Closed-walk bounds for the Γ-matrix Kitaev model on the ruby lattice with the diameters of its hexagons, K = (2, 2, 3)

Spins 3/2, each with five anticommuting Hermitian matrices Γ that square to 1, sit on the infinite ruby lattice with the diameters of its hexagons. Its 2D cell has six sites (A1 to A6), and A3(0,1) is A3 shifted by (0,1) cells. Each cell's 15 bonds form three symmetry classes:
class 1, K₁ = 2: A1–A4, A1–A5, A2–A3, A2–A6, A3–A6, A4–A5 (making triangles)
class 2, K₂ = 2: A1–A2, A1–A3(0,1), A2–A4(−1,0), A3–A5(−1,0), A4–A6(0,1), A5–A6 (making hexagons)
class 3, K₃ = 3: A1–A6(−1,1), A2–A5(−1,1), A3–A4(−1,−1) (diameters, making dimers)
A site uses a different Γ for each of its bonds in H = Σ K ΓᵢΓⱼ. Bound the ground-state energy per site, e, without assuming a flux sector.

Bounds are rounded outwards (lower ones down, upper ones up). Gaps come from the printed bounds.

Kitaev's mapping turns H into free Majorana fermions with conserved bond signs uᵢⱼ = −uⱼᵢ = ±1. For the best signs, e = −⟨|ε|⟩/2, averaged over the eigenvalues ε of Mᵢⱼ = iKuᵢⱼ. Row sums show |ε| ≤ 11. The moments μₙ = ⟨εⁿ⟩ count closed walks, and odd loops cancel against their reverses. Let w₁, w₂, w₃ be the mean product of iu around these loops, from −1 (π flux) to 1:
w₁: A1–A2–A4(−1,0)–A3(0,1), six squares a cell
w₂: A1–A3(0,1)–A4(−1,0)–A6(−1,1), three squares a cell
w₃: A1–A2–A6–A5, three squares a cell
With ΣK² = 25 at A1,
  μ₂ = 25
  μ₄ = 1105 + 192w₁ + 144w₂ + 64w₃
  μ₆ = 58217 + 22752w₁ + 15984w₂ + 8064w₃ + 7424v
where −1 ≤ v ≤ 1 averages the 33 further loops a cell that 6 steps can trace.

Cauchy–Schwarz gives e ≥ −√μ₂/2 ≥ −2.5000. An even polynomial that touches t = |ε| from above at 4 and 6 uses more:
  71424 + 9328t² − 128t⁴ + t⁶ − 48000t = (t − 4)²(t − 6)²(124 + 20t + t²) ≥ 0.
Averaging gives 48000⟨|ε|⟩ ≤ 221401 − 1824w₁ − 2448w₂ − 128w₃ + 7424v, which is at most 233225, at w₁ = −1, w₂ = −1, w₃ = −1 and v = 1. So e ≥ −9329/3840 > −2.4295.

For a trial sector, take u = 1 along each bond as listed, but −1 on A1–A5, A2–A3, A3–A6, A1–A3(0,1), A1(0,1)–A5(0,1), A2(0,1)–A4(−1,1) and A3(0,1)–A4(−1,0), repeated by (1,0) and (1,−2). Then w₁ = 0, w₂ = −1 and w₃ = −1, and this sector has μ₄ = 897 and μ₆ = 37017. Hölder's inequality gives e ≤ −√(μ₂³/μ₄)/2 ≤ −2.0868, and polynomials under |ε| of degree 8 and 60 give −2.2531 and −2.3224. An uncertified band sum is −2.3226.

Any even polynomial above |ε| on [0, 11] bounds e from below once every loop is given its worst flux. A linear program picks one of each degree, and Sturm's theorem checks it. An entry keeps the bound of an earlier polynomial, of the same or a lower degree, where that is higher. The last two columns describe the uncertified optimum, and like the gap they use the loop relations.
degree | loop types | e ≥ | with loop relations | relative gap to −2.3224 | touches at t | w₁, w₂, w₃
2 | 0 | −2.5000 | −2.5000 | 7.6% | 5.0 | –
4 | 3 | −2.4842 | −2.4443 | 5.2% | 4.7, 11.0 | 0, −1, −1
6 | 10 | −2.4277 | −2.3538 | 1.4% | 3.2, 6.6 | 0, −1, −1
8 | 33 | −2.4277 | −2.3491 | 1.1% | 3.1, 6.5, 11.0 | 0, −1, −1
10 | 210 | −2.4277 | −2.3389 | 0.71% | 2.8, 6.0, 7.5 | −0.03, −0.93, −0.93
Two loops of type 1 merge into one of type 2, whose sign is their product. That relation requires −2w₁ − w₂ ≤ 1. Without the relations, the optimum at degree 4 has w₁ = −1 and w₂ = −1, which makes the left side 3.

The best lower bound is the table's entry for degree 10 with loop relations, from a separate polynomial that isn't printed. So −2.3389 ≤ e ≤ −2.3224. At degree 10 with the loop relations, w₁ ≥ 0.1 would force e ≥ −2.3219, so over 45% of those squares have π flux; and w₁ ≤ −0.42 would force e ≥ −2.3223, so over 29% of those squares have zero flux; and w₂ ≥ −0.16 would force e ≥ −2.3223, so over 58% of those squares have π flux; and w₃ ≥ 0.06 would force e ≥ −2.3221, so over 47% of those squares have π flux. The 0.0165 between the bounds is too wide for this energy argument to fix the sign of w₁ or w₃.